Temple and Lehmann bounds for a spiked oscillator in the p wave

In the continuum in three dimensions, H = −∇² + V(r) (ħ = 1, mass ½), with V(r) = r² + 0.1/r^(3/2). Bound the lowest level E with ℓ = 1, using N-term polynomials in r times r² e^(−1.75r) or in r² times r² e^(−0.5r²) as reduced radial functions. Errors are relative to the kinetic energy.

Bounds are rounded outwards (lower ones down, upper ones up), and Temple's parameter ρ is rounded down. Errors and the gap come from the printed numbers.

Temple's bound, E ≥ ⟨H⟩ − σ²/(ρ − ⟨H⟩) with σ² = ⟨H²⟩ − ⟨H⟩², follows from (H − E)(H − ρ) ≥ 0. It needs a ρ above ⟨H⟩ and no higher than the rest of this sector's spectrum. Interval arithmetic shows V ≥ 0.0592 + 0.994009r². That harmonic potential, a constant plus b²r² with b = 0.997, adds b(4n + 5) to that constant for n nodes. It therefore has its second level at 0.0592 + 0.997·9 ≈ 9.032, so take ρ = 9. For reference, node counting gives 5.06876066 < E < 5.06876068, with a kinetic energy near 2.47. The tables give the N-term Ritz upper bound, that state's variance and Temple bound, and Lehmann's lower bound. Brackets give errors from the middle of the node count's interval.

For u = r² e^(−1.75r), Hu/u = 0.1/r^(3/2) + 7/r − 3.0625 + r². ⟨1/r^(3/2)⟩ = 35√14 √π/256 ≈ 0.906707, ⟨1/r⟩ = 7/8 = 0.875 and ⟨r²⟩ = 120/49 ≈ 2.44898, so ⟨H⟩ ≈ 5.60215. The square is 0.01/r³ + 1.4/r^(5/2) + 49/r² − 0.6125/r^(3/2) − 42.875/r + 9.37890625 + 0.2√r + 14r − 6.125r² + r⁴, so ⟨H²⟩ ≈ 0.018 + 1.777 + 50.021 − 0.555 − 37.516 + 9.379 + 0.233 + 20.000 − 15.000 + 11.195 ≈ 39.552 and σ² ≈ 8.168. Temple subtracts 8.168/3.398 ≈ 2.404.
With u normalized and ru added, the matrices of 1, H and H² are S ≈ [[1, 1.42857], [1.42857, 2.44898]], H ≈ [[5.60215, 7.61363], [7.61363, 14.8119]] and G ≈ [[39.5523, 43.0837], [43.0837, 106.776]]. From the unrounded entries, Ritz's equation is λ² − 16.6067λ + 61.2774 ≈ 0. Lehmann's bound, the best Temple bound in the span, is the root below ρ of det(G − ρH − λ(H − ρS)), here λ² − 33.4530λ + 122.396 ≈ 0.
N | Ritz | its σ² | its Temple bound | Lehmann
1 | 5.61 (22%) | 8.17 | 3.19 (76%) | 3.19 (76%)
2 | 5.54 (19%) | 5.75 | 3.87 (49%) | 4.18 (36%)
3 | 5.141 (2.9%) | 1.27 | 4.81 (10%) | 4.93 (5.6%)
4 | 5.112 (1.8%) | 1.41 | 4.74 (13%) | 4.94 (5.2%)
6 | 5.0733 (0.18%) | 0.163 | 5.031 (1.5%) | 5.052 (0.68%)
8 | 5.0707 (0.079%) | 0.104 | 5.044 (1.0%) | 5.0601 (0.35%)
At N = 8 (70 ms), the Ritz state's innermost 1% of probability carries 48% of σ², and its outermost 1% carries 38%.

For u = r² e^(−0.5r²), Hu/u = 0.1/r^(3/2) + 5. ⟨1/r^(3/2)⟩ ≈ 0.69136734, so ⟨H⟩ ≈ 5.069136734. The square is 0.01/r³ + 1/r^(3/2) + 25, so ⟨H²⟩ ≈ 0.00752253 + 0.69136734 + 25.00000000 ≈ 25.69888987 and σ² ≈ 0.0027426. Temple subtracts 0.0027426/3.9309 ≈ 0.0006977.
Adding r²u gives S ≈ [[1, 2.5], [2.5, 8.75]], H ≈ [[5.06914, 12.621], [12.621, 54.0827]] and G ≈ [[25.6989, 63.51], [63.51, 362.334]]. From the unrounded entries, Ritz's equation is λ² − 14.133088λ + 45.945334 ≈ 0. Lehmann's is λ² − 14.205227λ + 46.309350 ≈ 0.
N | Ritz | its σ² | its Temple bound | Lehmann
1 | 5.069137 (0.015%) | 0.00274 | 5.06843 (0.013%) | 5.06843 (0.013%)
2 | 5.06887 (0.0044%) | 0.00162 | 5.06845 (0.013%) | 5.06846 (0.012%)
3 | 5.068811 (0.0020%) | 0.00115 | 5.06851 (0.010%) | 5.06852 (0.0097%)
4 | 5.068790 (0.0012%) | 0.000891 | 5.06856 (0.0081%) | 5.06856 (0.0081%)
6 | 5.068774 (0.00054%) | 0.000613 | 5.06861 (0.0061%) | 5.06861 (0.0061%)
8 | 5.0687681 (0.00030%) | 0.000467 | 5.06864 (0.0049%) | 5.06864 (0.0049%)
At N = 8 (70 ms), the Ritz state's innermost 1% of probability carries 82% of σ², and its outermost 1% carries 3%. The node count's ρ = 9.06 would take Lehmann's bound to 5.06865 (0.0045%).

With ρ = 9, the tables give at best 5.06864 ≤ E ≤ 5.0687681, a gap of 0.0052%.